Bound states of a network with eight attractive vertices and four leads

The wires are AC, BD, CE, DE, DG, EF, GI, GJ, IL, LM of length 1; AB, AH, AM, FH, JK, KM of length 2. Half-infinite leads start at A (two of them), I and L. A continuous ψ has the energy ∫ψ′² + Σαψ(vertex)², with α = −2 at F, G, J and K; α = −1 at B, C, E and H; α = 0 at A, D, I, L and M. Count the levels λ = −κ² below the continuum, and bound them.

Bounds on λ and κ are rounded outwards (lower ones down, upper ones up), and for the supersolution κ coth κℓ is rounded down and κ/sinh κℓ up. Percentages and factors come from the printed bounds, and are rounded up.

For given vertex values, named after the vertices, the least energy is approached with ψ linear on the wires and nearly constant on the leads:

5A²/2 + B²/2 + C² + 3D² + 2E² − F²/2 + G² + 2I² − J²/2 − K² + 2L² + 2M² − AB − 2AC − AH − AM − 2BD − 2CE − 2DE − 2DG − 2EF − FH − 2GI − 2GJ − 2IL − JK − KM − 2LM
= (1/2)(B − A − 2D)² + (C − A − E)² − (1/2)(F + 2E + H)² + (1/2)(H − A + 2E)² + (E − D)² + (1/2)(A − 2D − M)² − 2(D + G/2 + M/2)² + 2(I − G/2 − L/2)² − (1/2)(J + 2G + K)² − (1/2)(K − 2G + M)² + 5(G − L/10 − M/10)² + (29/20)(L − 21M/29)² + (49/29)M².

With four negative squares, there are exactly four negative levels.

Cutting every wire at its midpoint lowers all levels, and forcing ψ = 0 at a vertex's neighbours raises the lowest. Either way, each attractive vertex is left at the centre of a star, whose κ solves one equation.

vertex | cut star | pinned star
B | κ[tanh(κ/2) + tanh(κ)] = 1, κ ≤ 0.888 | unbound: Σ1/ℓ = 3/2 ≥ 1
C | κ[2 tanh(κ/2)] = 1, κ ≤ 1.044 | unbound: Σ1/ℓ = 2 ≥ 1
E | κ[3 tanh(κ/2)] = 1, κ ≤ 0.84 | unbound: Σ1/ℓ = 3 ≥ 1
F, J | κ[tanh(κ/2) + tanh(κ)] = 2, κ ≤ 1.362 | κ[coth(κ) + coth(2κ)] = 2, κ ≥ 0.742
G | κ[3 tanh(κ/2)] = 2, κ ≤ 1.223 | unbound: Σ1/ℓ = 3 ≥ 2
H | κ[2 tanh(κ)] = 1, κ ≤ 0.772 | unbound: Σ1/ℓ = 1 ≥ 1
K | κ[2 tanh(κ)] = 2, κ ≤ 1.2 | κ[2 coth(2κ)] = 2, κ ≥ 0.957

So −1.86 ≤ λ₁ ≤ −0.915.

For given vertex values, the least energy plus κ²∫ψ² is a quadratic form. Its matrix Q has the diagonal α + κ×(leads) + Σκ coth κℓ and the off-diagonals −κ/sinh κℓ. At κ = 1.14, (κ coth κℓ, κ/sinh κℓ) is (1.399, 0.813) for ℓ = 1; (1.164, 0.236) for ℓ = 2. Rounded down and applied to (1, 4, 3, 7, 5, 9, 25, 2, 6, 54, 42, 3, 4), Q gives

A: 7.171×1 − 0.236×(4 + 2 + 4) − 0.813×3 = 2.372
B: 1.563×4 − 0.236×1 − 0.813×7 = 0.325
C: 1.798×3 − 0.813×(1 + 5) = 0.516
D: 4.197×7 − 0.813×(4 + 5 + 25) = 1.737
E: 3.197×5 − 0.813×(3 + 7 + 9) = 0.538
F: 0.563×9 − 0.813×5 − 0.236×2 = 0.53
G: 2.197×25 − 0.813×(7 + 6 + 54) = 0.454
H: 1.328×2 − 0.236×(1 + 9) = 0.296
I: 3.938×6 − 0.813×(25 + 3) = 0.864
J: 0.563×54 − 0.813×25 − 0.236×42 = 0.165
K: 0.328×42 − 0.236×(54 + 4) = 0.088
L: 3.938×3 − 0.813×(6 + 4) = 3.684
M: 3.727×4 − 0.236×(1 + 42) − 0.813×3 = 2.321

Such a positive vector with no negative row (a supersolution) makes Q positive semidefinite, so λ₁ ≥ −1.2996. In general Q has one negative pivot for each level below −κ². Take the pivots from A to M.

At κ = 1.135 they are 7.15, 1.55, 1.70, 3.76, 2.62, 0.303, 1.99, 1.12, 3.60, 0.192, 0.027, 3.40, 0.812, and at 1.134 the negative one is M's −0.12, so −1.2883 ≤ λ₁ ≤ −1.2859.
At κ = 1.022 they are 6.54, 1.37, 1.54, 3.46, 2.30, 0.073, 1.67, −0.0027, 11.5, 2.89, 0.089, 3.46, 2.84, and at 1.021 the negative ones are H's −0.042 and K's −0.027, so −1.0445 ≤ λ₂ ≤ −1.0424.
At κ = 0.859 they are 5.70, 1.13, 1.33, 3.01, 1.84, −0.278, 1.46, 1.21, 2.78, −0.499, 0.035, 2.76, 0.198, and at 0.858 the negative ones are F's −0.28, J's −0.50 and M's −0.031, so −0.7379 ≤ λ₃ ≤ −0.7361.
At κ = 0.288 they are 3.27, 0.513, 0.717, 1.08, −0.996, 0.558, −0.984, 0.366, 2.82, −0.019, 11.0, 1.88, 0.015, and at 0.287 the negative ones are E's −1.0, G's −1.0, J's −0.030 and M's −0.074, so −0.08295 ≤ λ₄ ≤ −0.08236.

Against those upper bounds, κ² of the deepest cut stars overstates the binding energies by at most 45%, 78%, a factor of 2.1 and a factor of 18, and the supersolution, with κ set just above the numerical ground state's, overstates the first by at most 1.1%.

With R the inverse of the zero-energy form's matrix, changing one α by −1/Rᵥᵥ makes that form singular, and a level passes through zero.

vertex | α | Rᵥᵥ | the count becomes
A | 0 | 11/49 | 5 for α < −49/11 ≈ −4.45
B | −1 | −103/49 | 3 for α ≥ −54/103 ≈ −0.524
C | −1 | 15/49 | 5 for α < −64/15 ≈ −4.27
D | 0 | −12/49 | 3 for α ≥ 49/12 ≈ 4.08
E | −1 | 37/49 | 5 for α < −86/37 ≈ −2.32
F | −2 | 11/49 | 5 for α < −71/11 ≈ −6.45
G | −2 | 11/49 | 5 for α < −71/11 ≈ −6.45
H | −1 | 421/49 | 5 for α < −470/421 ≈ −1.12
I | 0 | 43/49 | 5 for α < −49/43 ≈ −1.14
J | −2 | −31/49 | 3 for α ≥ −13/31 ≈ −0.419
K | −2 | −45/49 | 3 for α ≥ −41/45 ≈ −0.911
L | 0 | 1 | 5 for α < −1
M | 0 | 29/49 | 5 for α < −49/29 ≈ −1.69